Anticommutation bounds for the Kitaev–Heisenberg model on a 15-site fragment of the honeycomb lattice

With Pauli matrices X, Y, Z on 15 sites, H is the sum of
−YᵢYⱼ − ZᵢZⱼ on i–j = 2–3, 5–8, 7–10, 9–12, 11–14
−XᵢXⱼ − ZᵢZⱼ on i–j = 1–3, 2–4, 5–6, 7–8, 10–13, 11–12, 14–15
−XᵢXⱼ − YᵢYⱼ on i–j = 3–5, 4–7, 6–9, 8–11, 13–14
Bound its lowest eigenvalue E₀.

Bounds, including those on the stars' eigenvalues, are rounded outwards (lower ones down, upper ones up). Percentages come from the printed bounds.

The 34 terms alone give E₀ ≥ −34×1 = −34. If strings P anticommute in pairs, (Σ cP)² = Σ c². Split H into such groups, and add up their minima:
  −Y₂Y₃ − Z₁Z₃ − X₃X₅ ≥ −√3
  −Z₂Z₃ − X₁X₃ − Y₃Y₅ ≥ −√3
  −Y₅Y₈ − Z₇Z₈ − X₈X₁₁ ≥ −√3
  −Z₅Z₈ − X₇X₈ − Y₈Y₁₁ ≥ −√3
  −Y₇Y₁₀ − Z₁₀Z₁₃ ≥ −√2
  −Z₇Z₁₀ − X₁₀X₁₃ ≥ −√2
  −Y₉Y₁₂ − Z₁₁Z₁₂ ≥ −√2
  −Z₉Z₁₂ − X₁₁X₁₂ ≥ −√2
  −Y₁₁Y₁₄ − Z₁₄Z₁₅ − X₁₃X₁₄ ≥ −√3
  −Z₁₁Z₁₄ − X₁₄X₁₅ − Y₁₃Y₁₄ ≥ −√3
  −X₂X₄ − Y₄Y₇ ≥ −√2
  −Z₂Z₄ − X₄X₇ ≥ −√2
  −X₅X₆ − Y₆Y₉ ≥ −√2
  −Z₅Z₆ − X₆X₉ ≥ −√2
So E₀ ≥ −6×√3 − 8×√2 ≥ −21.707.

Or split H into stars, each with half of each of one site's bonds. Their lowest eigenvalues are at least −1 for {1,15}, −1.367 for {2,4,6,9,10,12,13} and −1.708 for {3,5,7,8,11,14}, so E₀ ≥ −21.817.

From above, take a stabilizer state with Y₇Y₁₀ = Z₇Z₁₀ = Y₉Y₁₂ = Z₉Z₁₂ = X₁X₃ = Z₁Z₃ = X₂X₄ = Z₂Z₄ = X₅X₆ = Z₅Z₆ = X₁₄X₁₅ = Z₁₄Z₁₅ = X₈X₁₁ = Y₈Y₁₁ = +1. The other 20 terms average 0, as each anticommutes with one of these (Y₂Y₃ with X₁X₃, Z₂Z₃ with X₁X₃, Y₅Y₈ with X₅X₆, Z₅Z₈ with X₅X₆, Y₁₁Y₁₄ with X₁₄X₁₅, Z₁₁Z₁₄ with X₁₄X₁₅, X₇X₈ with Y₇Y₁₀, Z₇Z₈ with Y₇Y₁₀, …). So E₀ ≤ −14×1 = −14.

A Lanczos vector on 32,768 states certifies E₀ ≤ −18.86943. Relative to that upper bound, the groups are 15% off, the stars 16% and the stabilizer state 26%. A moment bound minimizes ⟨H⟩ requiring only ⟨O†O⟩ ≥ 0, for O in the span of 1 and:
  the 45 single Paulis (315 moments after symmetry): no gain over −34
  the 34 terms, knowing only which anticommute (Lovász): E₀ ≥ −21.470, 14% off
  the terms, with their true products (520 moments): E₀ ≥ −21.470, 14% off
  + all strings on a site or bond (2646 moments, 5 s): E₀ ≥ −19.735, 4.6% off

Uncertified means of each type of term:
term | Lovász | last relaxation | a ground state
YY on 2–3, 5–8, 7–10, … | 0.567 | 0.471 | 0.438
ZZ on 2–3, 5–8, 7–10, … | 0.567 | 0.554 | 0.518
XX on 1–3, 2–4, 5–6, … | 0.724 | 0.677 | 0.665
ZZ on 1–3, 2–4, 5–6, … | 0.724 | 0.677 | 0.665
XX on 3–5, 4–7, 6–9, … | 0.567 | 0.554 | 0.518
YY on 3–5, 4–7, 6–9, … | 0.567 | 0.471 | 0.438